The vertical singlet–triplet gap of fluorene, by partitioning

Fluorene, C₁₃H₁₀, has the SMILES c1ccc2c(c1)Cc1ccccc1-2, whose order numbers its heavy atoms. Its heavy atoms are held planar, with these (x, y, z) in Å and their images under x → −x and y → −y: C1 (0, −3.46, 0.08), C2 (0, −3.02, −1.24), C3 (0, −1.65, −1.54), C4 (0, −0.73, −0.48), C5 (0, −1.18, 0.85), C6 (0, −2.55, 1.14), C7 (0, 0, 1.80), H on C7 (0.88, 0, 2.46). The other hydrogens lie on the outer bisectors, with C–H = 1.09 Å. π means odd in x. Ĥ is the Coulomb Hamiltonian of 8 of its 14 valence π electrons (80 electrons in all are frozen) in 8 orbitals: π₄² π₅² π₆² π₇² of Hartree–Fock (RHF) in 6-31G, and the lowest 4 of the 7 virtual π combinations closest to the STO-3G space. Its rounded integrals define a finite-basis problem, not the continuum one. Energies are in mEh, with totals counted from E(RHF) = −497.954 Eh. The Fock levels are π₄ −378 (18% each on C1 and C10), π₅ −333, π₆ −323, π₇ −284 (16% each on C1 and C10), π₈ 180 (15% each on C1 and C10), π₉ 225, π₁₀ 236 (14% each on C5 and C8) and π₁₁ 291 (18% each on C1 and C10). Percentages are uncertified weights of orbitals on atoms and, below, of vectors in excitations i → a of the RHF determinant (only the largest are listed). The active orbitals are then relaxed to minimize the mean energy of the two states below (CASSCF), and keep their names.

Bound G = E(triplet) − E(singlet) between the lowest states of each spin in these orbitals (labels in C₂v), from growing sets of perturbatively selected configurations. Bounds are rounded outwards. Widths are taken from the printed bounds; other table entries, intermediate steps and diagnostics use unrounded values.

As an exception, the bounds on G come from the printed bounds on the two energies. The Ritz bound U is rounded up.

Each set starts from the heaviest configuration in its spin's lowest state, as found by an untimed diagonalization. The kept configurations give a Ritz bound U, with residual r. Replacing Ĥ's block among the others by anything smaller gives a lower bound, as a small Schur complement. Two choices are a flat floor q, and a scaled diagonal U + κ(D − U), with D each configuration's mean energy. The best q and κ are found from that whole block, and proved by Cholesky factorizations. For small r, the scaled bound is usually about U − e₂/κ, where e₂ = Σr²/(D − U) is the second-order correction.

The singlet (900 ¹A₁ states) starts from RHF's occupations. Its largest second-order terms are 7.80 (π₅ π₆ → π₉ π₁₀), 6.92 (π₄ π₇ → π₈ π₁₁) and 5.67 (π₆ π₇ → π₈ π₁₀). With a residual norm of 225.68 and q = 179, the flat bound is 89.89 − √(89.11² + 225.68²) ≈ −152.8.
kept | ms | U | ‖r‖ | q | flat bound | e₂ | κ | scaled bound | state that limits κ
1 | 250 | 0.8 | 226 | 179 | −152.8 | 77.7 | 0.38 | −132.1 | 12% π₇² → π₈²
5 | 260 | −12.1 | 218 | 179 | −165.7 | 72.3 | 0.43 | −138.0 | 9.8% π₆ π₇ → π₈ π₁₀
20 | 230 | −51.9 | 140 | 180 | −121.2 | 23.2 | 0.49 | −95.9 | 25% π₆ → π₈
67 | 230 | −71.8 | 79.7 | 182 | −118.2 | 5.18 | 0.52 | −83.3 | 27% π₆ → π₈
176 | 310 | −76.2 | 39.3 | 190 | −158.6 | 1.14 | 0.54 | −79.0 | 25% π₆ → π₈
408 | 630 | −77.39 | 12.0 | 345 | −77.77 | 0.0977 | 0.62 | −77.56 | 5.5% π₆ π₇² → π₈ π₉²
With 176 kept, the scaled bound is 1.5 under the uncertified −77.499, and the flat one 81. Plain U − e₂ is no bound: with 1 kept it gives −76.9, above that −77.499.

The triplet (1184 ³B₂ states) starts from π₇ → π₈. Left outside is a state that is 44% π₅ → π₉, too low for a useful κ. With a residual norm of 195.25 and q = 121, the flat bound is 146.29 − √(25.29² + 195.25²) ≈ −50.6.
kept | ms | U | ‖r‖ | q | flat bound | e₂ | κ | scaled bound | state that limits κ
1 | 300 | 171.6 | 195 | 121 | −50.6 | – | – | – | 44% π₅ → π₉
13 | 560 | 137.6 | 183 | 142 | −81.9 | 53.6 | 0.02 | −75.8 | 45% π₇ → π₉
30 | 520 | 109.3 | 149 | 155 | −49.9 | 29.1 | 0.22 | 7.2 | 69% π₇ → π₉
81 | 540 | 86.4 | 93.4 | 277 | 31.9 | 9.05 | 0.42 | 61.8 | 8.5% π₅ π₆ → π₉²
229 | 520 | 78.5 | 53.8 | 279 | 57.2 | 2.60 | 0.45 | 71.3 | 11% π₆ π₇ → π₈²
533 | 980 | 75.71 | 18.4 | 420 | 74.59 | 0.259 | 0.62 | 75.26 | 2.5% π₄ π₅ π₆ π₇ → π₈ π₉² π₁₀
With 229 kept, the scaled bound is 4.1 under the uncertified 75.423, and the flat one 18. Plain U − e₂ is no bound: with 13 kept it gives 84.0, above that 75.423. Ignoring the signs outside the kept 229, as Gershgorin's discs do, would cut κ from 0.45 to −0.71.

Factorizations show that no other symmetry of either spin in this space falls below its bound. Row by row, with the better lower bound, G lies in [−51.4, 303.7], [−63.7, 275.6], [59.1, 205.2], [133.6, 169.7], [147.5, 157.5] and [152.65, 153.27]. The last is [4.153, 4.171] eV, with a width of 0.41% of the uncertified |G| = 152.9 mEh. In this space the singlet is lower, as row 3 is the first to show.